The two lowest ⁵Pᵉ levels of Fe²²⁺, by Lehmann's method

Fe²²⁺ has four electrons around a clamped point nucleus of charge Z = 26. In the continuum, H = Σᵢ(pᵢ²/2 − 26/rᵢ) + Σᵢ<ⱼ 1/rᵢⱼ hartree. The sector ⁵Pᵉ has spin 2, L = 1 and even parity, with multiplets at E₁ ≤ E₂ ≤ …. Enclose E₁ and E₂.

Bounds and ranges are rounded outwards (lower ends down, upper ends up), with c and η rounded up. Gaps and the last table's ranges come from the printed numbers.

For a large nuclear charge Z, first-order perturbation theory gives:
order as Z → ∞ | configuration | energy | at Z = 26
1 | 1s2s2p² | −(7/8)Z² + 1.0691Z | −563.70
2 | 98.2% 1s2s2p3p, 1.3% 1s2p²3s and 0.5% 1s2p²3d | −(29/36)Z² + 0.8332Z | −522.89
3 | 97.9% 1s2p²3s, 1.1% 1s2s2p3p and 1.0% 1s2p²3d | −(29/36)Z² + 0.8765Z | −521.77

Lehmann's method needs a proved count of the ⁵Pᵉ levels below some ρ. Bazley's inequality 1/r₁₂ ≥ P(P r₁₂ P)⁻¹P gives solvable Hamiltonians below H, where P projects on pairs from a set of hydrogenic and compact Slater-type orbitals. All omitted orbitals of each l are lowered to the first of them (marked ≥) and feel no repulsion, so the lowest state that uses one is infinitely degenerate, and caps every bound.
orbitals | states | cap (core + omitted orbitals) | E₁ ≥ | E₂ ≥ | E₃ ≥
no repulsion | – | – | −591.5 | −544.556 | −544.556
1s–3s, 2p–3p, 3d | 36 | ⁴P° + ≥4p at −515.683 | −567.205 | −525.961 | −524.895
1s–3s, 2p–3p, 3d + 2 compact | 115 | ⁴P° + ≥4p at −514.618 | −565.426 | −524.433 | −523.446
1s–3s, 2p–3p, 3d + 5 compact | 496 | ⁴P° + ≥4p at −514.300 | −564.677 | −523.802 | −522.741
1s–3s, 2p–3p, 3d + 9 compact | 1992 | ⁴P° + ≥4p at −514.229 | −564.516 | −523.619 | −522.521
1s–3s, 2p–3p, 3d + 25 compact | 48249 | ⁴P° + ≥4p at −514.181 | −564.417 | −523.481 | −522.371

From above, 500 Gaussians exp(−Σ aᵢⱼ rᵢ·rⱼ) times one component of u × v, with u and v linear in the rᵢ, projected on ⁵Pᵉ, give E₁ ≤ −564.37201 and E₂ ≤ −523.448. E₁ and E₂ are at least 40 apart; E₂ and E₃ are at least 1.0 apart. So exactly two levels lie below ρ = −522.371.

If (H − x)(H − ρ)/(H + c) is negative on a j-dimensional trial space, with H + c > 0, at least j levels lie between x and ρ. For normalized Ritz vectors ψᵢ with values Uᵢ, the inverse is needed only on Rᵢ = (H − Uᵢ)ψᵢ, and only from above (Goerisch). Split H into kinetic and potential energy, T + V. In this sector H ≥ −564.417, so a dilation gives 0.79T + V ≥ −564.417/0.79. Hence H + c ≥ 0.21(T + 40) for c = 723 ≥ 0.21 × 40 + 564.417/0.79. Heat kernels then give a matrix η ≥ ⟨Rᵢ,(T + 40)⁻¹Rⱼ⟩. As (ρ + c)/0.21 ≤ 956, level i loses about 956ηᵢᵢ/(ρ − Uᵢ) while that is well below the spacings. Otherwise a higher vector's loss can drag down the levels beneath it. The proved bounds solve the whole 2×2 problem, in ball arithmetic.
15 Gaussians (3.7 s): U = −563.618, −522.286. The last isn't below ρ, so this count gives no lower bound.
50 Gaussians (16 s):
  U₁ = −564.331, ‖R₁‖² = 15000, η₁₁ = 0.0318, proved E₁ ≥ −565.114
  U₂ = −523.376, ‖R₂‖² = 15800, η₂₂ = 0.0494, proved E₂ ≥ −561.3
180 Gaussians (140 s):
  U₁ = −564.3706, ‖R₁‖² = 3870, loss ≈ 956 × 0.00147/42.0 = 0.033, proved E₁ ≥ −564.4040
  U₂ = −523.444, ‖R₂‖² = 4190, loss ≈ 956 × 0.00315/1.07 = 2.8, proved E₂ ≥ −526.21
500 Gaussians (1100 s):
  U₁ = −564.37201, ‖R₁‖² = 1350, loss ≈ 956 × 1.39×10⁻⁴/42.0 = 0.0032, proved E₁ ≥ −564.37518
  U₂ = −523.448, ‖R₂‖² = 1470, loss ≈ 956 × 2.82×10⁻⁴/1.08 = 0.25, proved E₂ ≥ −523.698

Lower bounds with 500 Gaussians, and gaps relative to binding energies of about 71.3 and 30.4:
method | E₁ | E₂
comparison Hamiltonian | −564.417 (0.063%) | −523.481 (0.11%)
Lehmann without the weight 1/(H + c) | −1884 (1900%) | −596.6 (241%)
one vector, ρ = the next comparison level | −564.37524 (0.0045%) | −523.698 (0.82%)
one vector, ρ = the bound just proved for the level above | −564.37526 (0.0046%) | −523.698 (0.82%)
both vectors together | −564.37518 (0.0044%) | −523.698 (0.82%)
For E₁, moving ρ from −523.481 to −522.371 by including the higher vector hardly changes the gap.

A core with L = 0 and even parity can't couple with a free electron to Pᵉ. The ⁵Pᵉ continuum starts at the lowest ⁴P° level of Fe²³⁺, which a separate calculation puts in [−493.0353, −493.0348]. The best enclosures follow, with each binding energy also written as 264.5/ν². The last two columns are the trial states', and uncertified.
i | Eᵢ | Eᵢ − E₁ | binding | ν | ⟨Σrᵢ⟩ | repulsion
1 | [−564.37518, −564.37201] | 0 | [71.3367, 71.3404] | [1.925506, 1.925557] | 0.706 | 26.46
2 | [−523.481, −523.448] | [40.891, 40.928] | [30.412, 30.447] | [2.9474, 2.9492] | 1.02 | 20.55